Effective mass along ∇x from the ground state's density, in a base-centred orthorhombic lattice with space group Aem2

In the infinite continuum, H = −∇² + (∇²√ρ)/√ρ has ground state √ρ, where

ρ = 1 + 0.4 C₁ − 0.4 C₂ + 0.2 C₃
C₁ = cos x
C₂ = sin x sin y cos z
C₃ = sin 2z

The coordinates are the phases of the reciprocal basis vectors, in which ∇² = ∂x² + 0.75∂y² + 1.25∂z². For small k along ∇x the lowest band is φ|k|². Bound φ = m/m*, which is also a mean-field condensate's superfluid fraction at this density.

Bounds are rounded outwards (lower ones down, upper ones up). Percentages come from the printed numbers.

For periodic u, the state √ρ exp(iκ(x + u)) has energy κ²J, where J = ⟨ρ|∇(x + u)|²⟩ is a mean over the cell. The best u is exact to order κ², so φ = min J. Subdividing the cell proves 0.29 ≤ ρ ≤ 1.71, so φ ≥ 0.29. By Cauchy–Schwarz, any conserved current also gives a lower bound. A uniform one gives φ ≥ 1/⟨1/ρ⟩ ≥ 0.86, and straight streamlines (Leggett) the mean of each line's harmonic mean, φ ≥ 0.89. At fixed x, ρ averages to 1 + 0.4 cos x, so the best u(x) gives the harmonic mean of that, φ ≤ 0.917.

Any u has a residual r = ∇·ρ∇(x + u), and correcting it would lower J by exactly ⟨r (−∇·ρ∇)⁻¹ r⟩. Replacing ρ there by its extremes puts the minimum between J − R/0.29 and J − R/1.71, where R = ⟨r (−∇²)⁻¹ r⟩. These eleven waves are needed, with −∇²f = tf:

wave | t | mean square
f₁ = sin x | 1 | 1/2
f₂ = cos x sin y cos z | 3 | 1/8
f₃ = sin y cos z | 2 | 1/4
f₄ = cos x sin y sin z | 3 | 1/8
f₅ = sin 2x | 4 | 1/2
f₆ = cos 2x sin y cos z | 6 | 1/8
f₇ = sin x sin 2z | 6 | 1/4
f₈ = sin 2x cos 2y | 7 | 1/4
f₉ = sin 2x cos 2z | 9 | 1/4
f₁₀ = sin 2x cos 2y cos 2z | 12 | 1/8
f₁₁ = cos x sin y sin 3z | 13 | 1/8

∇x·∇C₁ = −f₁, ∇x·∇C₂ = f₂ and ∇x·∇C₃ = 0. So u = 0 has r = −0.4 f₁ − 0.4 f₂ and R = 0.4²×(1/2)/1 + 0.4²×(1/8)/3 ≈ 0.08667, giving 0.701 ≤ φ ≤ 0.950, which gains nothing from below. Next vary u in f₁ and f₂.

−∇·(C₁∇f₁) = f₅
−∇·(C₂∇f₁) = −f₆
−∇·(C₃∇f₁) = f₇
−∇·(C₁∇f₂) = f₃ + 2 f₆
−∇·(C₂∇f₂) = (1/4) f₅ − (7/16) f₈ + (9/16) f₉ − (3/4) f₁₀
−∇·(C₃∇f₂) = (1/4) f₄ + (11/4) f₁₁

With coefficients c₁ and c₂, J = 1 + 0.4 c₁ + 0.1 c₂ + 0.5 c₁² + 0.375 c₂². Near its minimum, u = −0.4 f₁ − 0.13 f₂ has J ≈ 0.9133 and
r = −0.01 f₂ + 0.052 f₃ + 0.0065 f₄ + 0.147 f₅ + 0.264 f₆ + 0.08 f₇ + 0.02275 f₈ − 0.02925 f₉ + 0.039 f₁₀ + 0.0715 f₁₁.
Then R ≈ 0.00487 (its largest parts being 55% from f₅, 30% from f₆ and 6.9% from f₃), so 0.896 ≤ φ ≤ 0.911. The best u has the symmetry of ∇x·∇ρ, and all such waves up to a cutoff give:

symmetrized waves in u | J ≤ | φ ≥ | φ ≤ | width/(1 − φ) | time
5 with t ≤ 3 | 0.913 | 0.897 | 0.911 | 15% | 1 ms
11 with t ≤ 6 | 0.9083 | 0.9065 | 0.9080 | 1.6% | 0.9 ms
30 with t ≤ 12 | 0.90783 | 0.90734 | 0.90775 | 0.44% | 0.9 ms
67 with t ≤ 22 | 0.907648 | 0.907605 | 0.907641 | 0.039% | 2 ms
152 with t ≤ 39 | 0.9076327 | 0.9076286 | 0.9076320 | 0.0037% | 3 ms
341 with t ≤ 69 | 0.90763113 | 0.90763092 | 0.90763110 | 0.00019% | 7 ms

So 1.10176920 ≤ m*/m ≤ 1.10176943. Second order in ρ − 1 gives 1 − 0.08667, which is provably too high, by about 6.2% of 1 − φ. Along ∇y, φ lies in [0.9946, 0.9947], so that direction is lighter. Along ∇z, φ lies in [0.9686, 0.9687], so that direction is lighter.

Changing the modulation gives:

ρ | second order | certified φ
1 + 0.2 C₁ − 0.2 C₂ + 0.1 C₃ | 0.9783 | [0.9780, 0.9781]
1 − 0.4 C₂ + 0.2 C₃ | 0.9933 | [0.9931, 0.9932]
1 + 0.4 C₁ + 0.2 C₃ | 0.9200 | [0.9161, 0.9162]
1 + 0.4 C₁ − 0.4 C₂ | 0.9133 | [0.9081, 0.9082]